Spin conditions in density-matrix bounds: acetyl fluoride (C₂H₃FO) with C1–C2 at 3 Å, (8e, 7o)

The model geometry is Cs, with these bond lengths in Å: C1–C2 1.48; C2–F 1.37; C2–O 1.18; C1–H1, C1–H2 1.09; C1–H3 1.09. Angles: F–C2–C1 110°, O–C2–C1 131°, H3–C1–C2 110°, H1–C1–C2 109°. Dihedrals: H1–C1–C2–F 59°, H3–C1–C2–F 180°, O–C2–C1–H3 0°. From there C1–C2 is set to 3 Å, the pieces moving rigidly. H is the Coulomb Hamiltonian of 8 electrons in the 7 natural orbitals of a CASSCF/cc-pVDZ solution, averaged equally over ³A′ and ¹A′, with 12 inner orbitals (11 a′, 1 a″) kept full. This finite model is defined by its integrals in double precision, and its lower bounds say nothing about the continuum.

Orbitals (Cs labels; main atomic weights):
1 (a″): F 2p
2 (a′): σ(C1–H3); H3 1s 43%, C1 2p 43%
3 (a″): π(C2–O); O 2p 67%, C2 2p 31%
4 (a′): σ(C1–C2); C1 2p 42%, C2 2p 25%, C2 2s 18%
5 (a′): σ*(C1–C2); C1 2p 46%, C2 2p 19%, C2 2s 18%
6 (a″): π*(C2–O); C2 2p 62%, O 2p 32%
7 (a′): σ*(C1–H3); H3 1s 54%, C1 2p 30%

The determinant Φ with occupations |2221100⟩ and unpaired spins up lies at −251.6544 hartree. E is H's lowest triplet eigenvalue, in millihartree (mEh) from there, and −E will be called the correlation energy. How much does each way of imposing the spin tighten the lower bound, and can the bounds order the triplet and the singlet of this H?

Energy bounds are rounded outwards (lower ones down, upper ones up). The gaps and percentages that follow come from the printed numbers, and are rounded up where marked ≤.

⟨H⟩ is linear in the one- and two-electron density matrices (the moments), so its minimum under conditions that every state obeys is a lower bound, here certified in interval arithmetic. The minimizing moments are called the optimum. With annihilators a, occupations n = a†a and their total N, ⟨B†B⟩ ≥ 0 for any linear combination B of monomials aa (D), a†a† (Q) or a†a (G). For aaa (T1) or a†aa (T2), the three-electron terms cancel in ⟨B†B + BB†⟩ ≥ 0. T2′ is ⟨B†B + CC†⟩ ≥ 0, where C is of type a†aa and B adds single annihilators to it.

Full CI (288 ³A′ functions) gives a state Ψ with the leading weights |2221100⟩ 0.954, |2201120⟩ 0.030, |2021102⟩ 0.0080, |2211110⟩ 0.0037, |2212010⟩ 0.0013, |2210210⟩ 0.00071 and occupations 2.000, 1.981, 1.933, 1.001, 0.999, 0.068, 0.018. Ψ proves E ≤ −50.347 and is numerically exact, so a lower bound's gap to that is its own slack. The lowest singlet (¹A′, led by |2222000⟩ 0.710, |2220200⟩ 0.245) is at most −71.223, the lowest quintet (⁵A′, led by |2211110⟩ 0.983, |2011112⟩ 0.0083) is at most 230.8 and the lowest septet (⁷A′, led by |2111111⟩ 0.993, |1121111⟩ 0.0070) is at most 914.4.

With only ⟨X(N − 8)⟩ = 0, for X = 1 or a†a, every spin is admitted, so the singlet caps the bound at −71.223. ⟨X(S_z − 1)⟩ = 0 admits every S ≥ 1. ⟨S²⟩ = 2 on spin-averaged moments admits mixtures, such as 2/3 singlet and 1/3 quintet (2/3×0 + 1/3×6 = 2). Those trial states give 2/3×(−71.223) + 1/3×230.8 ≈ 29.5, which is above E, so this mixture does no harm. One can also fix ⟨S²⟩ together with any S_z of the triplet. In the top component, S_z = 1, which is Ψ's and has 5 ↑ and 3 ↓ electrons, ⟨S₋S₊⟩ = 2 − 1×2 = 0, so ⟨XS₊⟩ = 0 as well.

Lower bounds on E, with gaps over the correlation energy (– was not run):
imposed | moments | DQG | DQG+T1 | DQG+T1+T2′ | seconds | ⟨S²⟩ at DQG
no spin | 353 | −75.7 (50%) | −71.8 (43%) | −71.3 (42%) | 0.2/0.4/2.8 | 0.01
S², averaged | 353 | −55.32 (9.9%) | −50.580 (0.46%) | −50.377 (0.060%) | 0.2/0.4/2.6 | 2.00
S_z = 1 alone | 903 | −50.388 (0.081%) | −50.353 (0.012%) | – | 1.1/1.6 | 2.00
S², S_z = 0 | 903 | −55.14 (9.5%) | −50.455 (0.21%) | – | 0.9/1.7 | 2.00
S², S_z = 1, S₊ | 903 | −50.386 (0.077%) | −50.352 (0.0099%) | −50.348 (≤ 0.0020%) | 1.0/1.7/13 | 2.00

The top component closes 99.2% of the averaged DQG gap.

Even in the top component, the DQG optimum violates T1, for example on orbitals 2 [σ(C1–H3)], 3 [π(C2–O)] and 7 [σ*(C1–H3)]. For B = a₇↑a₃↓a₂↓ (braces are anticommutators), {B†, B} = n₂↓n₃↓n₇↑ + (1−n₂↓)(1−n₃↓)(1−n₇↑) = 1 − n₂↓ − n₃↓ − n₇↑ + n₂↓n₃↓ + n₂↓n₇↑ + n₃↓n₇↑ has the mean 0.0001 in Ψ, but −0.0007 in that optimum. Alone, this inequality gains next to nothing.

There too, the DQG optimum violates T2, for example on orbitals 2 [σ(C1–H3)], 6 [π*(C2–O)] and 7 [σ*(C1–H3)]. For B = a†₆↑a₇↑a₂↓, {B†, B} = n₂↓(1−n₆↑)n₇↑ + (1−n₂↓)n₆↑(1−n₇↑) = n₆↑ − n₂↓n₆↑ + n₂↓n₇↑ − n₆↑n₇↑ has the mean 0.0001 in Ψ, but −0.0006 in that optimum. Alone, this inequality gains next to nothing.

With averaged moments, the DQG optimum violates T1, for example on orbitals 3 [π(C2–O)], 4 [σ(C1–C2)] and 6 [π*(C2–O)]. For B = a₆↑a₄↓a₃↑, {B†, B} = n₃↑n₄↓n₆↑ + (1−n₃↑)(1−n₄↓)(1−n₆↑) = 1 − n₃↑ − n₄↓ − n₆↑ + n₃↑n₄↓ + n₃↑n₆↑ + n₄↓n₆↑ has the mean 0.003 in the averaged Ψ, but −0.010 in that optimum.

The singlet is bounded with averaged moments and ⟨S²⟩ = 0. With the top component's bounds and the two trial energies, that encloses its height above the triplet.
conditions | singlet ≥ | at least | at most
DQG | −75.38 | −75.38 − (−50.347) = −25.033 | −71.223 − (−50.386) = −20.837
DQG+T1 | −71.685 | −71.685 − (−50.347) = −21.338 | −71.223 − (−50.352) = −20.871
DQG+T1+T2′ | −71.252 | −71.252 − (−50.347) = −20.905 | −71.223 − (−50.348) = −20.875
DQG proves that the singlet is the lower of the two in these orbitals, and the last rung pins the splitting to a width of 0.030, or 0.14% of the trial energies' difference.